A vacancy with 9 nuclei, in a field

An electron spin 1/2 has H = 2000 Sᶻ + Σ A S·I (model values, MHz) with 6 × ¹¹B (I = 3/2, A = 40) and 3 × ¹¹B (I = 3/2, A = 10). Bound the lowest energy E at M = Sᶻ + Σ Iᶻ = −8, 0 and 7.

Bounds are rounded outwards (lower ones down, upper ones up), and the pieces' minima and the coefficients in Hψ/ψ are rounded down. Gains and percentages come from the printed bounds.

A star of bonds has no sign problem, so by Perron–Frobenius each group's total spin K is maximal in the lowest state, K = (9, 9/2). Give each a piece A S·K + βSᶻ − μm, with m = Sᶻ + Kᶻ. These sum to H − μM if Σβ = 2000 + μ, and then E ≥ μM + the sum of their minima. Their lower Breit–Rabi levels are −A/4 − μm − ½√(A²(K+½)² + 2Aβm + β²), or AK/2 ± β/2 − μm in the stretched states m = ±(K+½). With μ = 0, β = (1681, 319) gives E ≥ −1024.057 − 182.626 = −1206.683 at every M.

Barta's bound is E ≥ min Hψ/ψ for any ψ > 0, with the off-diagonal elements made negative. View a group as 2K qubits with n up, and take ψ = Π zⁿ. To the diagonal energy, flip-flops add −Σ|A|z(2K − n)/2 with the electron up, and −Σ|A|n/(2z) with it down.

M = −8. The basis state Sᶻ = −1/2, Kᶻ = (−3, −9/2) gives E ≤ −(2000 − 40×3 − 10×9/2)/2 = −917.5. With μ = −21 the minima are:
  A = 40, β = 1941, at m = −7/2: −10 − 73.5 − ½√(380² − 543480 + 1941²) ≥ −1001.161
  A = 10, β = 38, at m = −4: −2.5 − 84 − ½√(50² − 3040 + 38²) ≥ −101.534
So E ≥ −1001.161 − 101.534 + 168 = −934.695. With z = (4.887, 0.2619), Hψ/ψ is at least:
  electron up, Σn = 5: −973.606 + 117.74n₁ + 6.309n₂, least at (0, 5): −942.061
  electron down, Σn = 6: −797.5 − 24.093n₁ − 24.092n₂, least at (6, 0): −942.058
So E ≥ −942.061 by Barta. Diagonalizing 13 states certifies [−934.6557, −934.6556], with ⟨Kᶻ⟩ ≈ (−3.02, −4.49).

M = 0. The basis state Sᶻ = −1/2, Kᶻ = (5, −9/2) gives E ≤ −(2000 + 40×5 − 10×9/2)/2 = −1077.5. With μ = −18.2 the minima are:
  A = 40, β = 1937.8, at m = 9/2: −10 + 81.9 − ½√(380² + 697608 + 1937.8²) ≥ −1000.140
  A = 10, β = 44, at m = −5 (stretched): 22.5 − 22 − 91 ≥ −90.500
So E ≥ −1000.140 − 90.500 = −1090.64. With z = (7.28, 1), Hψ/ψ is at least:
  electron up, Σn = 13: −1868.3 + 165.6n₁ + 10n₂, least at (4, 9): −1115.9
  electron down, Σn = 14: −797.5 − 22.748n₁ − 10n₂, least at (14, 0): −1115.972
So E ≥ −1115.972 by Barta. Diagonalizing 20 states certifies [−1090.6372, −1090.6371], with ⟨Kᶻ⟩ ≈ (4.99, −4.49).

M = 7. The basis state Sᶻ = −1/2, Kᶻ = (9, −3/2) gives E ≤ −(2000 + 40×9 − 10×3/2)/2 = −1172.5. With μ = −5.13 the minima are:
  A = 40, β = 1473.87, at m = 17/2: −10 + 43.605 − ½√(380² + 1002231.6 + 1473.87²) ≥ −877.291
  A = 10, β = 521, at m = −2: −2.5 − 10.26 − ½√(50² − 20840 + 521²) ≥ −264.306
So E ≥ −877.291 − 264.306 − 35.91 = −1177.507. With z = (16, 67), Hψ/ψ is at least:
  electron up, Σn = 20: −7977.5 + 340n₁ + 340n₂, least at (18, 2): −1177.5
  electron down, Σn = 21: −797.5 − 21.25n₁ − 5.075n₂, least at (18, 3): −1195.225
So E ≥ −1195.225 by Barta. Diagonalizing 15 states certifies [−1175.8818, −1175.8817], with ⟨Kᶻ⟩ ≈ (8.99, −1.49).

Each bound's distance from the upper end of E's enclosure, relative to that end's gain below the basis state. The last two bounds optimize a log ψ that is quadratic in the n's:
M | gain | pieces | Barta | quadratic, lower | quadratic, upper
−8 | 17.1556 | 0.23% | 43% | −934.6557 (<0.01%) | −934.6556 (<0.01%)
0 | 13.1371 | 0.022% | 193% | −1090.6372 (<0.01%) | −1090.6371 (<0.01%)
7 | 3.3817 | 48% | 572% | −1177.17 (38%) | −1175.8814 (<0.01%)